How much frustration a ferromagnet on the simplex-decorated NbO net survives, J = (−0.25, J₂, −1)

Spins 1/2 sit on the infinite NbO net with every site replaced by a fully connected group of sites, one for each of its bonds. Its 3D cell has twelve sites (A1 to A12), and A7(−1,−1,0) is A7 shifted by (−1,−1,0) cells. Each cell's 24 bonds form three symmetry classes:
class 1, J₁ = −0.25: A1–A3, A1–A4, A2–A3, A2–A4, A5–A6, A5–A8, A6–A7, A7–A8, A9–A10, A9–A12, A10–A11, A11–A12 (making squares)
class 2, J₂ > 0: A1–A2, A3–A4, A5–A7, A6–A8, A9–A11, A10–A12 (making dimers)
class 3, J₃ = −1: A1–A7(−1,−1,0), A2–A5, A3–A9, A4–A11(−1,0,−1), A6–A10(0,1,0), A8–A12(0,0,−1) (making dimers)
H = Σ J Sᵢ·Sⱼ counts each bond once, with ħ = 1. Bound J₂*, the largest J₂ at which the fully polarized state is a ground state.

Bounds are rounded outwards (lower ones down, upper ones up). Gaps and percentages come from the printed bounds.

Let p₁, p₂, p₃ average the singlet projector Π = 1/4 − S·S by class. A cell's energy exceeds the polarized state's by 3p₁ − 6J₂p₂ + 6p₃. Three spins obey aΠ₁₂ + bΠ₂₃ ≥ Π₁₃/(1/a + 1/b) for a, b > 0, like conductances in series. The path A1–A4–A2 spans a class-2 bond. Sharing each ferromagnetic coupling among that path's symmetry copies gives 1/4 to each of its two class-1 bonds. So J₂* ≥ 1/(2 × 4) = 1/8.

To test magnons of long wavelength, tilt the spins by small angles proportional to u = 0, 0, 0, 0, 0, 1, 1, 0, 0, 0, 0, 0 on A1, A2, A3, A4, A5, A6, A7, A8, A9, A10, A11, A12, growing by 0, 1 and 0 per cell along the axes. A bond's Π is then proportional to (Δu)², and by class Σ(Δu)² is 2 × 1² = 2, 2 × 1² = 2 and 0. So J₂* ≤ (0.25 × 2)/2 = 1/4 = 0.25.

Each of these optimized states lies below the polarized one for J₂ over its entry, by interval arithmetic.
state | J₂* ≤
two magnons over 3000 nearby relative positions, with Bloch phases (0°, 0°, 0°) per cell | 0.220
three magnons over 9000 nearby relative positions, with Bloch phases (180°, 180°, 180°) per cell | 0.228
four magnons over 12000 nearby relative positions, with Bloch phases (0°, 0°, 0°) per cell | 0.225
twelve unentangled spins, repeated by (1,0,0) (0,1,0) (0,0,1), with p₂ = 0.50 | 0.251
two 12-site clusters, repeated by (1,1,2) (1,0,0) (0,1,0), with p₂ = 0.63 | 0.210
two 12-site clusters joined by four 4-site gates, repeated by (1,1,2) (1,0,0) (0,1,0), with p₂ = 0.67 | 0.201

Spread the coefficients of 3p₁ − 6J₂p₂ + 6p₃ over a cluster to make an operator W, perhaps with added terms whose weights cancel over equivalent places. If W ≥ 0, then summing its symmetry copies shows that no state lies below the polarized one, so J₂* ≥ J₂. Here are six of 42 clusters tried with tuned weights, each the best trade-off of bound and simplicity in its size range, except IV, picked as a weaker contrast:
I, a class-1 bond with its four neighbours: A1, A3, A2, A4, A9, A7(−1,−1,0)
II, a tetrahedron with its four neighbours: A1, A2, A3, A4, A5, A9, A7(−1,−1,0), A11(−1,0,−1)
III, A1 with its four neighbours and six further sites: A1, A7(−1,−1,0), A2, A5(−1,−1,0), A5, A3, A4, A6(−1,−1,0), A8(−1,−1,0), A9, A11(−1,0,−1)
IV, a class-3 bond with its six neighbours and four further sites: A1, A7(−1,−1,0), A2, A5(−1,−1,0), A3, A4, A6(−1,−1,0), A8(−1,−1,0), A9, A10(−1,0,0), A11(−1,0,−1), A12(−1,−1,−1)
V, A1 with its four neighbours and eight further sites: A1, A7(−1,−1,0), A2, A5(−1,−1,0), A5, A3, A4, A6(−1,−1,0), A8(−1,−1,0), A9, A11(−1,0,−1), A10(−1,0,0), A12(−1,−1,−1)
VI, a class-3 bond with its six neighbours and six further sites: A1, A7(−1,−1,0), A2, A5(−1,−1,0), A5, A2(−1,−1,0), A3, A4, A6(−1,−1,0), A8(−1,−1,0), A9, A10(−1,0,0), A11(−1,0,−1), A12(−1,−1,−1)
The table has the best J₂ at which a search by Newton's method certified each, to 0.001, with the number of free weights in brackets.
cluster | sites | equal weights | tuned weights | added pair terms | added four-site terms | gap relative to 0.201 | seconds
I | 6 | 0.154 | 0.154 (2) | 0.155 (3) | 0.159 (9) | 21% | 0.2
II | 8 | 0.159 | none free | none free | none free | 21% | 0.2
III | 11 | 0.146 | 0.165 (8) | 0.166 (18) | not run | 17% | 3
IV | 12 | 0.157 | 0.159 (3) | 0.159 (6) | not run | 21% | 2
V | 13 | 0.163 | 0.168 (9) | 0.170 (26) | not run | 15% | 17
VI | 14 | 0.168 | 0.170 (4) | 0.173 (11) | not run | 14% | 11

At J₂ = 0.17, number the sites of VI from 1 to 14 and share out these weights evenly:
Π, class 1, total 3: 1.7 over 1–7, 1–8, 2–9, 2–10; 1.3 over 3–7, 3–8, 4–9, 4–10
Π, class 2, total −1.02: −0.6 over 1–3, 2–4; −0.42 over 7–8, 9–10
Π, class 3, total 6: 2.2 over 1–2; 1.4 over 3–5, 4–6; 2.4 over 7–11, 8–13, 9–12, 10–14
Interval Cholesky factorization proves W ≥ 0.0017 outside the polarized multiplet, where it vanishes, so J₂* ≥ 0.17.

The best lower bound is the table's entry for VI with added pair terms, whose certificate isn't printed. So 0.173 ≤ J₂* ≤ 0.201. Cluster VI closes 63% of the distance from 0.125 to 0.201. The softest single magnon found would put the threshold at 0.250, which the state of two 12-site clusters joined by four 4-site gates proves too high by at least 0.049.